Consistent marginals for the spin-1 Heisenberg asymmetric sawtooth chain with biquadratic exchange

Each cell n ∈ ℤ has spins aₙ and bₙ of length 1 (ħ = 1), and

H = Σₙ [aₙ·bₙ + 0.75 bₙ·aₙ₊₁ + 0.5 aₙ·aₙ₊₁ + 0.2 (aₙ·bₙ)² + 0.15 (bₙ·aₙ₊₁)² + 0.1 (aₙ·aₙ₊₁)²].

Bound the ground-state energy per cell, e, by requiring a cluster's density matrix to look translation invariant.

Gaps and percentages come from the printed, rounded numbers, unless stated otherwise.

On the consecutive sites a₁, b₁, a₂, b₂, a₃ (written a₁…a₃), sharing each term equally among its copies gives

K = (1/2) (a₁·b₁ + a₂·b₂) + (3/8) (b₁·a₂ + b₂·a₃) + (1/4) (a₁·a₂ + a₂·a₃) + (1/10) [(a₁·b₁)² + (a₂·b₂)²] + (3/40) [(b₁·a₂)² + (b₂·a₃)²] + (1/20) [(a₁·a₂)² + (a₂·a₃)²],

whose translates add up to H. The lowest sectors of K begin at −1.396 for total spin 0 (6 multiplets), −1.4085 for 1 (15) and −0.896 for 2 (15). So e ≥ −1.4085 (bounds are verified and rounded outwards). Averaged over translations, the true state has the same reduced density matrix (marginal) on a₁b₁a₂ and a₂b₂a₃, and minimizing ⟨K⟩ under that condition raises the bound to −1.3640. To see what matters, each row below requires one more operator to have the same mean on all its copies in the cluster. Each was picked for its gain and simplicity, from up to 13 tried at that step.

operator | copies' means in the previous optimal density matrix | e ≥ | part of the full gain so far | lost if only this row is dropped (from unrounded values)
(bₙ·aₙ₊₁)² | 1.59, 1.18 | −1.3994 | 20% | 89%
bₙ·aₙ₊₁ | −1.00, −1.18 | −1.3783 | 68% | 76%
{aₙ·bₙ, bₙ·aₙ₊₁} (anticommutator) | 2.83, 2.65 | −1.3741 | 77% | 27%
{bₙ·aₙ, aₙ·aₙ₊₁} (anticommutator) | −0.22, −1.06 | −1.3645 | 99% | 21%

The multipliers of these conditions add terms that cancel between translates. Rounded, they give the certificate

K′ = 0.5 a₁·b₁ + 0.5 a₂·b₂ + 0.86 b₁·a₂ − 0.11 b₂·a₃ + 0.25 a₁·a₂ + 0.25 a₂·a₃ + 0.1 (a₁·b₁)² + 0.1 (a₂·b₂)² + 0.22 (b₁·a₂)² − 0.07 (b₂·a₃)² + 0.05 (a₁·a₂)² + 0.05 (a₂·a₃)² + 0.1 {a₁·b₁, b₁·a₂} − 0.1 {a₂·b₂, b₂·a₃} + 0.02 {b₁·a₁, a₁·a₂} − 0.02 {b₂·a₂, a₂·a₃}.

The lowest sectors of K′ begin at −1.3656 for total spin 0, −1.364 for 1 and −1.347 for 2. So e ≥ −1.3656. The last row's −1.3645 uses the multipliers before rounding, and the full −1.3640 uses all the conditions, in separate certificates.

Matrix-product states of bond dimension χ give e ≤ −1.29999 (χ = 2), −1.316 (χ = 4), −1.3408 (χ = 8), −1.3419 (χ = 16) and −1.3420 (χ = 32). The best product state found has −0.5246, so the correlation energy is about 0.8174. The table's three lower bounds impose no condition, equal means for the terms of H, and equal marginals. The gap from the third to −1.3420 is given relative to the correlation energy.

best cluster tried of each length | states | no condition | terms of H | marginals | gap | time
a₁b₁a₂ | 27 | −1.8 | −1.8 | −1.8 | 56% | 0.07 s
a₁…b₂ | 81 | −1.564 | −1.424 | −1.424 | 10% | 0.09 s
a₁…a₃ | 243 | −1.4085 | −1.3644 | −1.3640 | 2.7% | 0.2 s
a₁…b₃ | 729 | −1.440 | −1.353 | −1.3498 | 0.95% | 0.3 s
a₁…a₄ | 2187 | −1.399 | −1.3488 | −1.34771 | 0.70% | 1 s
a₁…b₄ | 6561 | −1.4082 | −1.3483 | −1.34771 | 0.70% | 8 s

Hence −1.34771 ≤ e ≤ −1.3420. The lower bound comes from the marginals on a₁…b₄, by a separate certificate that is not printed. On a₁…b₄, operators outside H close 9% of the gap left at −1.3483.

uncertified mean | optimum on 5 spins | on 8 | trial state
aₙ·bₙ | −1.222 | −1.218 | −1.226
bₙ·aₙ₊₁ | −1.222 | −1.215 | −1.223
aₙ·aₙ₊₁ | 0.102 | 0.115 | 0.140
(aₙ·bₙ)² | 1.744 | 1.743 | 1.761
(bₙ·aₙ₊₁)² | 1.762 | 1.745 | 1.762
(aₙ·aₙ₊₁)² | 1.105 | 1.134 | 1.143
{aₙ·bₙ, bₙ·aₙ₊₁} | 2.996 | 3.038 | 3.095
{bₙ·aₙ, aₙ·aₙ₊₁} | −0.876 | −0.965 | −1.050

The optimum has entropy 1.75 bits on a₁…a₃ but 2.23 on a₁b₁a₂, a drop that no translation-invariant state can have. On a₁…b₄ the drop is 2.1 bits.

With coefficient g on O = (aₙ·aₙ₊₁)², equal marginals within a₁…a₄ and freshly optimized trial states with χ ≤ 16 give:

g | e ≥ | e ≤ | product state | gap | ⟨O⟩ at the optimum | in the trial state
0.05 | −1.4049 | −1.3995 | −0.5829 | 0.66% | 1.151 | 1.159
0.1 | −1.34771 | −1.3419 | −0.5246 | 0.71% | 1.134 | 1.144
0.15 | −1.2913 | −1.2851 | −0.4683 | 0.76% | 1.124 | 1.131
0.2 | −1.2353 | −1.2288 | −0.4134 | 0.80% | 1.115 | 1.120
0.3 | −1.1246 | −1.1178 | −0.3066 | 0.84% | 1.100 | 1.102